A static Holstein distortion of the Hubbard model on the sawtooth chain at n = 1

Spin-½ electrons move on an infinite one-dimensional lattice with sites A, B, C and D in each cell. Each cell's bonds, with the far end's cell offset in brackets, are of two types:
  α (base): A–C, C–A(1), with t = 1
  β (teeth): A–B, B–C, C–D, D–A(1), with t = 0.7
Coordination numbers are 4 for A and C, and 2 for B and D.

  H = −Σ_bonds t T_ij + Σ_sites U d_i,

with T_ij = Σ_σ (c†_iσ c_jσ + h.c.), n_i = n_i↑ + n_i↓ and d_i = n_i↑ n_i↓. Here U = 2. There is n = 1 electron per site, and e is the ground-state energy per site. A static distortion adds u n_i to H on B, and subtracts it on D, at an elastic cost Ku² per site, with |u| ≤ 4. For which K does the minimum of Φ = e(u) + Ku² provably lie at u ≠ 0, and where?

Bounds on e, Φ and |u| are rounded outwards (lower ones down, upper ones up), and the limits on K down. Gaps come from the printed numbers.

Lower bounds come from Anderson's argument. In a symmetry-averaged state equivalent terms have equal means, so one cell of H − μ Σ n_i has the same mean as any cluster operator h with the same total coefficient for each type of term. That mean is at least the lowest level of h over all particle numbers, or the sum of these if several clusters share h. The equivalent sites are A ~ C and B ~ D. At u ≠ 0 only the symmetries that keep the distortion count, so some types split. The coefficients are optimized on the sites A0 B0 C0 A1 (I) and A0 C0 D0 A1 (II), and then on A0 B0 C0 D0 A1 B1 C1, there with T_ij and S_i·S_j allowed on further pairs (S_i the spin at i), in 1 s a point. Sites are named by position, so B1 is site B of cell 1. Upper bounds are from matrix-product states of bond dimension up to 56. The gap between the two is given relative to the energy 0.750 that the undistorted trial state gains over uncorrelated sites, filled at random so as to minimize just the on-site terms. At u = 0 these have energy 0.

At u = 0, with sites numbered from 1 as listed, the coefficients on four sites, at μ = 1.47, round to
  h on I = −0.68 T_13 − 0.31 T_34 − 0.59 T_12 − 0.79 T_23 + 0.52 d_1 + 1.38 d_3 + 0.07 d_4 + 1.97 d_2 − 0.64 n_1 − 0.92 n_3 + 0.11 n_4 − 1.45 n_2.
  h on II = −0.31 T_12 − 0.7 T_24 − 0.81 T_23 − 0.61 T_34 + 0.07 d_1 + 1.42 d_2 + 0.54 d_4 + 2.03 d_3 + 0.11 n_1 − 0.95 n_2 − 0.65 n_4 − 1.49 n_3.
With 0, 1, 2, … electrons the lowest levels are about 0.00, −2.46, −4.48, −4.565, −4.571, −4.50, −4.03, −3.19, −1.86 on I; 0.00, −2.53, −4.60, −4.688, −4.691, −4.61, −4.12, −3.26, −1.90 on II. The proved minima give e ≥ [−4.5707 − 4.6909 + 1.47 × 4]/4 ≥ −0.846. A separate certificate, not shown, has less rounded coefficients, and its own minima over all particle numbers give −0.844.

At u = 2, the coefficients on four sites, at μ = 1.41, round to
  h on I = −0.98 T_13 − 0.66 T_34 − 0.48 T_12 − 0.92 T_23 + 1.1 d_1 + 2.9 d_3 − 0.09 d_4 + 2 d_2 + 0.59 n_2 − 0.76 n_1 − 1.55 n_3 + 0.17 n_4.
  h on II = −0.02 T_12 − 0.34 T_24 − 0.71 T_23 − 0.69 T_34 + 0.01 d_1 + 0.1 d_2 − 0.02 d_4 + 2 d_3 − 3.41 n_3 + 0.01 n_1 − 0.37 n_2 − 0.32 n_4.
The levels are about 0.00, −2.65, −4.473, −4.479, −4.474, −3.68, −2.58, −0.30, 2.81 on I; 0.00, −3.73, −6.07, −6.192, −6.200, −6.202, −6.202, −6.167, −6.09 on II. The proved minima give e ≥ [−4.4786 − 6.2020 + 1.41 × 4]/4 ≥ −1.261. A separate certificate with less rounded coefficients gives −1.259.

The table's other lower bounds, including all those on 7 sites, come from separate certificates that are not shown. Unless stated otherwise, what follows uses the better lower bound in each row.
u | lower bound, 4 sites | lower bound, 7 sites | upper bound | gap
0 | −0.844 | −0.765 | −0.750 | 2.0%
0.25 | −0.849 | −0.783 | – | –
0.5 | −0.865 | −0.802 | −0.774 | 3.7%
1 | −0.950 | −0.885 | −0.856 | 3.9%
1.5 | −1.087 | −1.028 | −0.995 | 4.4%
2 | −1.259 | −1.213 | −1.174 | 5.2%
2.5 | −1.456 | −1.421 | −1.377 | 5.9%
3 | −1.669 | −1.643 | −1.594 | 6.5%
4 | −2.125 | −2.107 | – | –

The lattice distorts if some trial state has Φ below the lower bound at u = 0:
  u = 0.5: (−0.765 + 0.774)/0.5² proves it for K < 0.036
  u = 1: (−0.765 + 0.856)/1² proves it for K < 0.091
  u = 1.5: (−0.765 + 0.995)/1.5² proves it for K < 0.102
  u = 2: (−0.765 + 1.174)/2² proves it for K < 0.102
  u = 2.5: (−0.765 + 1.377)/2.5² proves it for K < 0.097
  u = 3: (−0.765 + 1.594)/3² proves it for K < 0.092
So u ≠ 0 for every K < 0.102. The bound from four sites would reach K < 0.085. If the trial energy at u = 0 were exact, the limit would be 0.108.

A symmetry reverses u, and e is concave in u since H is linear in it. So between grid points e lies above the chords of the lower bounds. At K = 0.082 the best trial state has Φ ≤ −1.377 + 0.082 × 2.5² ≤ −0.864.
range of u | slope of the chord | Φ is at least | verdict
0 to 0.25 | −0.072 | −0.778 | excluded
0.25 to 0.5 | −0.076 | −0.782 | excluded
0.5 to 1 | −0.166 | −0.803 | excluded
1 to 1.5 | −0.286 | −0.844 | excluded
1.5 to 2 | −0.37 | −0.885 | possible
2 to 2.5 | −0.416 | −0.909 | possible
2.5 to 3 | −0.444 | −0.913 | possible
3 to 4 | −0.464 | −0.905 | possible
Solving for the crossings, and rounding outwards, leaves 1.68 ≤ |u| ≤ 3.56.

At K = 0.056, u = 3 gives Φ ≤ −1.090, which leaves 2.62 ≤ |u| ≤ 4. At K = 0.2, u = 0 gives Φ ≤ −0.750, which leaves |u| ≤ 0.55. At K = 0.5, u = 0 gives Φ ≤ −0.750, which leaves |u| ≤ 0.26.